Dipole sum rules for the m = 1 state of planar hydrogen with flux 1/4, and the bounds that they give

In atomic units and the continuum, H = −½∇² − 1/r in the plane, with an Aharonov–Bohm flux at the origin that shifts each angular momentum m to m + 1/4 (with solutions regular there), and ψ is its nodeless state with m = 1, of energy E = −8/49. The operator W = x + iy raises its angular momentum by 1. Let w be the weights of the normalized Wψ on the levels of H, continuum included, and ω their energies above E, in units of 2|E|. From the sums t_k = Σw/ωᵏ, bound P = Σwω/(ω² − ν²), this channel's part of the response at the real frequency ν = 1/4; and the weight w₁ of the lowest line. Bounds are rounded outwards. Widths are taken from the printed bounds; other table entries, intermediate steps and diagnostics use unrounded values.

With s = 4r/7, the reduced radial function of Wψ is g = s^(11/4) e⁻ˢ, with the moments ⟨s⁻²⟩ = 16/99, ⟨s⁻¹⟩ = 4/11, ⟨s⟩ = 13/4, ⟨s²⟩ = 195/16 and ⟨s³⟩ = 3315/64. In its channel, K = (H − E)/(2|E|) acts as K sʲg = [(j + 1)sʲ⁻¹ − ½j(j + 9/2)sʲ⁻²]g. Its lowest levels are ω₁ = ½(1 − (7/11)²) = 36/121 and ω₂ = ½(1 − (7/15)²) = 88/225, and the continuum starts at ½. Since Kg = g/s, t₋₁ = 4/11 and t₋₂ = 16/99.

Inverse powers stay polynomial (Dalgarno–Lewis). Matching from the top power down gives K⁻¹g = (11/8 + s/2)g, K⁻²g = (649/192 + 59s/48 + s²/6)g and K⁻³g = (22363/2304 + 2033s/576 + 163s²/288 + s³/24)g. So t₁ = 11/8 + 13/8 = 3, t₂ = ‖K⁻¹g‖²/‖g‖² = 121/64 + 143/32 + 195/64 = 301/32, and likewise t₃ = 23219/768, t₄ = 1818031/18432 and t₅ = 143698799/442368. All sums to t₁₈ take 30 ms in exact arithmetic. They are moments in u = 1/ω, which lies between 0 and 121/36. Gauss's rule with k free nodes matches 2k moments, and Radau's, with one more node fixed, matches 2k + 1. If a function's next derivative keeps one sign, so does the error of either.

P is the integral of v/(1 − v/16) over v = u², with weights wω whose moments are t₋₁, t₁, t₃, …; these rules are its Padé approximants. The mean is t₁/t₋₁ = 33/4, and the function is convex, so P ≥ 3/(1 − 33/64) = 192/31 ≈ 6.193. The variance of v is 46321/3072. All derivatives are positive, so a node at the end, 1/ω₁² = 14641/1296, gives an upper bound. It takes the share 0.61891 and leaves the rest at 3.3015, so P ≤ (4/11)(0.61891×38.434 + 0.38109×4.1598) ≈ 9.227.
k | last sum used | Gauss | Radau | width/P
1 | t₃ | 6.19 | 9.23 | 33%
2 | t₇ | 8.92 | 9.10 | 2.0%
3 | t₁₁ | 9.0879 | 9.0923 | 0.048%
4 | t₁₅ | 9.092165 | 9.092244 | 0.00087%
The closed-form spectrum gives P = 9.09224 to six digits (uncertified).

Under the weights w, u has mean 3 and variance 301/32 − 3² = 13/32. Cantelli's inequality limits the line at u₁ = 121/36 to w₁ ≤ (13/32)/(13/32 + (13/36)²) = 81/107 ≈ 0.7571. Every other state has u ≤ u₂ = 225/88, where u(u − u₂) ≤ 0. So w₁ ≥ (t₂ − u₂t₁)/(u₁(u₁ − u₂)) = (611/352)/(7007/2592) = 3807/5929 ≈ 0.6420. Higher rungs use the best p(u)² of degree 2k from above, and u(u − u₂)p(u)² from below.
k | last sum used | lower | upper | width/w₁
1 | t₂ | 0.642 | 0.758 | 16%
2 | t₄ | 0.7146 | 0.7245 | 1.4%
3 | t₆ | 0.71913 | 0.72008 | 0.13%
4 | t₈ | 0.719480 | 0.719569 | 0.012%
5 | t₁₀ | 0.7195080 | 0.7195159 | 0.0011%
6 | t₁₂ | 0.71951023 | 0.71951091 | 9.5×10⁻⁵%
The closed-form spectrum gives w₁ = 0.719510 to six digits (uncertified).